Do 4fφ and 5gσ cross in SN²²⁺?

An electron in ℝ³ has H = −½Δ − 16/r_A − 7/r_B in atomic units, with A and B fixed R apart. In ξ = (r_A+r_B)/R and η = (r_B−r_A)/R, the level 4fφ has axial angular momentum m = 3, no node in ξ and no node in η, and 5gσ has m = 0, no node in ξ and 4 nodes in η (the names are those of the united atom). Are their energies E(R) ever equal?

Bounds are rounded outwards (lower ones down, upper ones up). The column "apart by at least" and the percentage come from the printed bounds.

4fφ starts from charge 23's 4f as −529/32 + (529/72)R². At large R, 4fφ becomes A's n = 4 parabolic state with n₁ = 0, n₂ = 0, at −8. There it is about −8 − 7/R.
5gσ starts from charge 23's 5g as −529/50 − 1.368R². 1sσ, 2pσ, 3dσ, 4fσ and 5gσ never cross, so at large R they end at −128 (n = 1 on A), −32 (n = 2 on A), −49/2 (n = 1 on B), −128/9 (n = 3 on A) and −8 (n = 4 on A), 5gσ with parabolic numbers n₁ = 0, n₂ = 3. There it is about −8 − 7/R − 63/(8R²).
These series put 4fφ lower at small R and 5gσ lower at large R.

With E = −2p²/R², 2r_Ar_B(H−E) is the sum of X = −∂(ξ²−1)∂ + m²/(ξ²−1) + p²(ξ²−1) − 23Rξ on ξ > 1 and Y = −∂(1−η²)∂ + m²/(1−η²) + p²(1−η²) − 9Rη on |η| < 1. 4fφ pairs X's lowest eigenvalue α with Y's lowest β, and 5gσ the lowest with the fifth. As α + β grows with p and vanishes at the level, a level is above a trial energy exactly when its α + β > 0 there. On Laguerre and Legendre series, X and Y are diagonal plus a sum of squares. Dropping the squares beyond a cut gives exact floors under α and β, and zeroing the coefficients beyond it gives ceilings.
At R = 0.8 and p = 2, 4fφ has α ≤ −17 and β ≤ 15, so α + β ≤ −2; 5gσ has α ≥ −21.4 and β ≥ 22.3, so α + β ≥ 0.9. So 4fφ < −2(2/0.8)² < 5gσ.
At R = 1.3 and p = 3.4, 4fφ has α ≥ −17 and β ≥ 19, so α + β ≥ 2; 5gσ has α ≤ −27.7 and β ≤ 26.7, so α + β ≤ −1. So 5gσ < −2(3.4/1.3)² < 4fφ.
Hence they cross between 0.8 and 1.3. At 1.3, cuts at N Laguerre and L Legendre terms give:
N | L | 5gσ | 4fφ | apart by at least | time
2 | 6 | [−16.9, −13.7] | [−12.6, −12.5] | 1.1 | 6 ms
3 | 8 | [−15.00, −14.71] | [−12.56, −12.55] | 2.15 | 6 ms

Bisecting [0.8, 1.3], with cuts that enclose each level to 1/30 of their difference before rounding:
R | 4fφ | 5gσ | lower | N, L (each the larger of the two levels')
1 | [−13.42, −13.40] | [−12.84, −12.82] | 4fφ | 4, 9
1.2 | [−12.9, −12.8] | [−14.2, −14.1] | 5gσ | 3, 9
1.1 | [−13.11, −13.10] | [−13.51, −13.49] | 5gσ | 4, 9
1.05 | [−13.253, −13.252] | [−13.158, −13.157] | 4fφ | 4, 10
1.08 | [−13.17, −13.16] | [−13.37, −13.36] | 5gσ | 4, 9
1.06 | [−13.2220, −13.2219] | [−13.2253, −13.2251] | 5gσ | 4, 11
1.055 | [−13.238, −13.237] | [−13.192, −13.191] | 4fφ | 4, 10
1.058 | [−13.229, −13.228] | [−13.212, −13.211] | 4fφ | 4, 10
A crossing lies in [1.058, 1.06], a range of 0.19%. The product RE falls as R grows, by the virial theorem, so the energy there is between 1.06×(−13.222)/1.058 ≥ −13.247 and 1.058×(−13.228)/1.06 ≤ −13.203, using long cuts for 4fφ's floor at 1.06 and its ceiling at 1.058.

There, uncertified, 4fφ has kinetic energy 10.0, ⟨ξ⟩ = 1.97 and ⟨η⟩ = 0.30 in its eigenfunctions of X and Y, and 5gσ has 20.4, 1.48 and −0.11, so the slopes differ by 10.4/1.06 ≈ 9.8.

Since RE falls, on a stretch [x, y] the difference 4fφ − 5gσ is at least (y × 4fφ's floor at y − x × 5gσ's ceiling at x)/y:
on [1.75, 2.5], (1.75×15.7 − 2.5×10.7)/2.5 ≥ 0.290;
on [1.38, 1.75], (1.38×15.1 − 1.75×11.7)/1.75 ≥ 0.207;
on [1.3, 1.38], (1.3×14.7 − 1.38×12.4)/1.38 ≥ 1.44.
That excludes a crossing from 1.3 to 2.5.